Ground-state bootstrap of coupled anharmonic modes

On the whole of ℝ², with ħ = 1, H = ½(p_x² + p_y²) + V and
  V = −0.5x² + 0.25x⁴ + y⁴ + x − 0.1xy.
Bound the ground energy E₀ on both sides.

Bounds, including derived ones, are rounded outwards (lower ones down, upper ones up). Widths and growth factors come from the printed numbers, and keep two significant digits.

The partial derivatives of V are
  V_x = x³ − x − 0.1y + 1
  V_y = 4y³ − 0.1x
Stationarity, ⟨[H, O]⟩ = 0, gives
  O = xp_x: ⟨p_x²⟩ = ⟨x⁴⟩ − ⟨x²⟩ − 0.1⟨xy⟩ + ⟨x⟩
  O = yp_y: ⟨p_y²⟩ = 4⟨y⁴⟩ − 0.1⟨xy⟩
  O = p_x: ⟨x³⟩ − ⟨x⟩ − 0.1⟨y⟩ + 1 = 0
  O = p_y: 4⟨y³⟩ − 0.1⟨x⟩ = 0
So E₀ = ⟨ε⟩, with ε = 0.75x⁴ + 3y⁴ − x² − 0.2xy + 1.5x.

Every state has ⟨O†O⟩ ≥ 0, and the ground state also has ⟨O†[H, O]⟩ ≥ 0, as O cannot lower its energy. For O = ∂_x + W, with a polynomial W, these are ⟨P⟩ ≥ 0 and ⟨N⟩ ≥ 0, where
  P = xV_x + W² − W_x, N = ½V_xx − 2WV_x + 0.5|∇W|², and likewise in the other variables.

From below:
  O = ∂_x + 1.1 + 0.22x − 0.04y − 0.66x²: P₁ = 1.4356x⁴ − 0.2904x³ + 0.0528x²y − 2.4036x² − 0.1176xy + 0.0016y² + 2.804x − 0.088y + 0.99
  O = ∂_y − 0.07x + 1.3y − 0.02x² − 0.07y²: P₂ = 0.0004x⁴ + 0.0028x²y² + 4.0049y⁴ + 0.0028x³ − 0.052x²y + 0.0098xy² − 0.182y³ + 0.0049x² − 0.282xy + 1.69y² + 0.14y − 1.3
  ε − 0.5P₁ − 0.5P₂ = 0.032x⁴ − 0.0014x²y² + 0.99755y⁴ + 0.1438x³ − 0.0004x²y − 0.0049xy² + 0.091y³ + 0.19935x² − 0.0002xy − 0.8458y² + 0.098x − 0.026y + 0.155
This equals −0.076 + vᵀGv, where the positive pivots of G's Gaussian elimination show that it is a sum of squares:
  v = (y², x², y, x, 1), G = [0.99755, −0.0007, 0.0455, −0.00245, −0.43; −0.0007, 0.032, −0.0002, 0.0719, 0.015; 0.0455, −0.0002, 0.0142, −0.0001, −0.013; −0.00245, 0.0719, −0.0001, 0.16935, 0.049; −0.43, 0.015, −0.013, 0.049, 0.231], pivots ≈ 1.0, 0.032, 0.012, 0.0078, 0.0074
Hence E₀ ≥ −0.076.

From above:
  O = ∂_x + 1.7x: N₃ = −3.4x⁴ + 4.9x² + 0.34xy − 3.4x + 0.945
  O = ∂_y + 2.6y: N₄ = −20.8y⁴ + 0.52xy + 6y² + 3.38
  −ε − 0.4N₃ − 0.2N₄ + V_x = 0.61x⁴ + 1.16y⁴ + x³ − 0.96x² − 0.04xy − 1.2y² − 1.14x − 0.1y − 0.054
This equals −1.27 + vᵀGv:
  v = (y², x², y, x, 1), G = [1.16, 0, 0, 0, −0.64; 0, 0.61, 0, 0.5, −0.7; 0, 0, 0.08, −0.02, −0.05; 0, 0.5, −0.02, 0.44, −0.57; −0.64, −0.7, −0.05, −0.57, 1.216], pivots ≈ 1.2, 0.61, 0.080, 0.025, 0.025
Hence E₀ ≤ 1.27.

Give weight 1 to x and y and weight 2 to each momentum. Both conditions, for all O up to a total weight, and stationarity, for products of two such O, form a semidefinite program in the moments. Its least and greatest ⟨H⟩ bound E₀, and its duals are checked exactly. The width between the bounds is relative to the zero-point energy, E₀ − min V ≈ 1.63.

constraints | free moments | lower | upper | width | seconds
⟨V⟩ with position moments only | 14 | −1.4643 | none | — | 0.02
weight 2, without ⟨O†[H, O]⟩ ≥ 0 | 11 | −0.05 | none | — | 0.03
weight 2 (8 operators) | 17 | −0.05 | 1.11 | 0.71 | 0.04
weight 3 (16 operators) | 35 | 0.1616 | 0.204 | 0.026 | 0.1
weight 4 (30 operators) | 52 | 0.166945 | 0.1682 | 7.7×10⁻⁴ | 0.5
weight 5 (50 operators) | 85 | 0.16701393 | 0.1670160 | 1.3×10⁻⁶ | 2
weight 6 (80 operators) | 115 | 0.16701417 | 0.16701420 | 1.8×10⁻⁸ | 12

Trial states give E₀ ≤ 0.16731 (Hartree product) and E₀ ≤ 0.16701419 (44 oscillator states a variable). The bootstrap's upper bound passes the first at weight 5.

With constraints left out at weight 4, each bound's distance from the opposite end of the best interval, [0.16701417, 0.16701419], grows by the factor in brackets:

restriction | lower | upper
momenta appear in no product | 0.1574 (×140) | 1.11 (×800)
no product of two momenta | 0.16674 (×4.0) | 0.1683 (×1.1)
no O above weight 2 mixes variables | 0.166939 (×1.1) | 0.1683 (×1.1)
⟨O†O⟩ only to weight 3 | 0.1636 (×49) | 0.180 (×11)
no O of weight 4 acts on x | 0.1636 (×49) | 0.181 (×12)

The same constraints bound other means. The further columns are uncertified.

mean of | certified at weight 4 | a loose optimum at weight 2, without ⟨O†[H, O]⟩ ≥ 0 | Hartree product state
x | [−1.0353, −1.0329] | −1.01 | −1.03
y | [−0.03467, −0.03408] | −0.021 | −0.034
x² | [1.3942, 1.3974] | 1.34 | 1.39
y² | [0.28752, 0.28838] | 0.40 | 0.29
xy | [0.04099, 0.04174] | 0.031 | 0.035
x⁴ | [3.2626, 3.2717] | 3.13 | 3.26
p_x² | [0.8312, 0.8350] | 0.77 | 0.83

The covariance of x and y is in [0.0050, 0.0066], so they are correlated. The variance of y is at least 0.286, so the dipole sum rule makes its polarizability at least 4 × 0.286² ≥ 0.327. The harmonic approximation min V + ½Σω, with min V ≈ −1.4643 and ω ≈ 1.113, 2.080, gives 0.1322, which is provably too low.